Is there a complete gap above band 2 of a square lattice with plane group p4gm?

An atom in the infinite continuum has H = −∇² + V with

V = 10 (sin 2x sin y − sin x sin 2y) − 8 cos 2x cos 2y.

Lengths are in units of a/2π and energies of (2πħ/a)²/2m, for a square of side a. Reciprocal vectors G = (h, j) have integer entries, and |G|² = h² + j². Bound Δ = min E₃(k) − max E₂(k), over the whole Brillouin zone of the primitive cell.

Bounds are rounded outwards (lower ones down, upper ones up), and squared distances are rounded up. Percentages and bounds on Δ come from the printed numbers, unless marked “before rounding” or “by slope”.

Term by term V ≥ −(10×2 + 8×1) = −28, and subdividing the cell proves V ≥ v = −17.2. Treated as separate oscillators (uncertified), the wells give no gap above band 2, to the digits shown.

well at (in units of π) | per primitive cell | V | curvatures κ | quanta √(2κ) | lowest level
(0.64, 0.36) | 4 | −17.2 | 38.8, 56.4 | 8.81, 10.6 | −7.5
(0, 0) | 2 | −8.0 | 32.0, 32.0 | 8.00, 8.00 | 0

Symmetry and time reversal leave 1/8 of the zone, a triangle with corners Γ = (0, 0), X = (1/2, 0) and M = (1/2, 1/2), where |k|² ≤ 1/2. Plane waves up to a cutoff give upper bounds. On the rest H(k) ≥ d(G) = (|G| − |k|max)² − 17.2. If every d exceeds −8.2, subtracting Σ V|G⟩⟨G|V/(d + 8.2) over them (Schur) gives a lower matrix, whose levels below −8.2 are lower bounds at every k. Where a coarse search puts the edges, the two matrices give:

G² up to | waves | least d | E₂ at Γ | E₃ at (2/5, 2/5)
2 | 9 | (√4 − 0.707)² − 17.2 ≈ −15.5 | ≤ −1.3405, no lower bound | ≤ −1.1989, no lower bound
5 | 21 | (√8 − 0.707)² − 17.2 ≈ −12.7 | ≤ −5.4874, no lower bound | ≤ −5.3459, no lower bound
13 | 45 | (√16 − 0.707)² − 17.2 ≈ −6.4 | [−19.0406, −7.6669] | [−17.4196, −7.5843]
29 | 97 | (√32 − 0.707)² − 17.2 ≈ 7.3 | [−8.4468, −8.3046] | [−8.4076, −8.2667]
53 | 177 | (√58 − 0.707)² − 17.2 ≈ 30.5 | [−8.3694, −8.3671] | [−8.3309, −8.3287]
90 | 293 | (√97 − 0.707)² − 17.2 ≈ 66.4 | [−8.3685007, −8.3684926] | [−8.330078, −8.330058]

With 293 waves, the symmetry points and corners show that Δ ≤ −8.33 + 8.3686 = 0.0386:

k | levels for V = 0 | lower bands, roughly | E₂ | E₃
Γ | 0, 1 (×4) | −8.376 | [−8.3686, −8.3684] | [−8.3298, −8.3297]
X | 1/4 (×2), 5/4 (×4) | −8.372 | [−8.3723, −8.3722] | [−8.3299, −8.3298]
M | 1/2 (×4) | −8.372 | [−8.3720, −8.3719] | [−8.3302, −8.3300]

In between, use that H(k) − |k|² is affine in k. Cut the domain into six cells and freeze the two lowest states of each centre. Their top Ritz value is at least E₂ and convex in k, so the corners prove E₂ ≤ −8.3350:

corners | top Ritz value there
Γ, (1/4, 0), (1/8, 1/8) | −8.3508, −8.3519, −8.3619
(1/8, 1/8), (1/4, 0), (1/4, 1/4) | −8.3619, −8.3519, −8.3527
(1/4, 0), X, (1/4, 1/4) | −8.3555, −8.3371, −8.3350
(1/4, 1/4), (3/8, 1/8), (1/2, 1/4) | −8.3526, −8.3638, −8.3546
(1/4, 1/4), (1/2, 1/4), M | −8.3357, −8.3579, −8.3367
(3/8, 1/8), X, (1/2, 1/4) | −8.3638, −8.3547, −8.3546

For E₃, cut the domain afresh, and in each cell add to the lower matrix a large multiple of the projector on the centre's two lowest states. That has rank two, so the least eigenvalue μ is still at most E₃. For any point c, μ − |k − c|² is concave in k, so its least value at the corners bounds the whole cell. With rounded entries this gives E₃ ≥ −8.3666:

corners | μ there | c | squared distance to c | least difference
Γ, (1/4, 0), (1/4, 1/4) | −8.3328, −8.3312, −8.3328 | (0.12, 0.12) | 0.0288, 0.0313, 0.0338 | −8.3666
(1/4, 0), (3/8, 1/8), (1/4, 1/4) | −8.3312, −8.3303, −8.3313 | (0.25, 0.13) | 0.0169, 0.0157, 0.0144 | −8.3481
(1/4, 0), X, (3/8, 1/8) | −8.3312, −8.3312, −8.3303 | (0.38, 0) | 0.0169, 0.0144, 0.0157 | −8.3481
(1/4, 1/4), X, (1/2, 1/4) | −8.3330, −8.3328, −8.3314 | (0.37, 0.13) | 0.0288, 0.0338, 0.0313 | −8.3666
(1/4, 1/4), (1/2, 1/4), (3/8, 3/8) | −8.3312, −8.3314, −8.3305 | (0.38, 0.25) | 0.0169, 0.0144, 0.0157 | −8.3481
(3/8, 3/8), (1/2, 1/4), M | −8.3305, −8.3314, −8.3315 | (0.5, 0.38) | 0.0157, 0.0169, 0.0144 | −8.3483

Conversely, E₂ ≥ −8.3685007 at Γ and E₃ ≤ −8.330094 at M, so Δ ≤ 0.0384067. The slack is the distance to that, as a share of its size. Now bisect the worst cell repeatedly, each half keeping its parent's bound if that is better. Here the corner values and distances aren't rounded. For comparison, the last column uses only that √(E + 17.2) has slope at most 1 in k, with at least as many cells.

cells | max E₂ ≤ | min E₃ ≥ | Δ ≥ | slack | time | Δ ≥, by slope
1 + 1 | −8.2283 | −8.4659 | −0.2376 | 719% | 67 ms | −4.3941
6 + 6 | −8.3350 | −8.3641 | −0.0291 | 176% | 0.5 s | −2.1759
24 + 24 | −8.3616 | −8.3385 | 0.0231 | 40% | 1.9 s | −1.0676
100 + 100 | −8.3679 | −8.3321 | 0.0358 | 6.8% | 7.7 s | −0.5132
400 + 400 | −8.36849 | −8.33042 | 0.03807 | 0.88% | 29 s | −0.2361
400 + 1600 | −8.368492 | −8.330118 | 0.038374 | 0.085% | 100 s | −0.0975

So 0.038374 ≤ Δ ≤ 0.0384067, and the gap is complete. Before rounding, the cutoff's uncertainty in the two levels behind the upper bound makes up 69% of this interval. The cells that could still hold the edges are too spread out to locate them.

The same proof at other depths gives:

V scaled by | max E₂ | min E₃ | Δ
0.25 | [−0.3392, −0.3391] | [−0.3258, −0.3257] | [0.0133, 0.0135]
0.5 | [−2.6649, −2.6646] | [−2.5633, −2.5632] | [0.1013, 0.1017]
0.75 | [−5.3938, −5.3936] | [−5.3276, −5.3272] | [0.0660, 0.0666]
1 | [−8.3685007, −8.368492] | [−8.330118, −8.330094] | [0.038374, 0.0384067]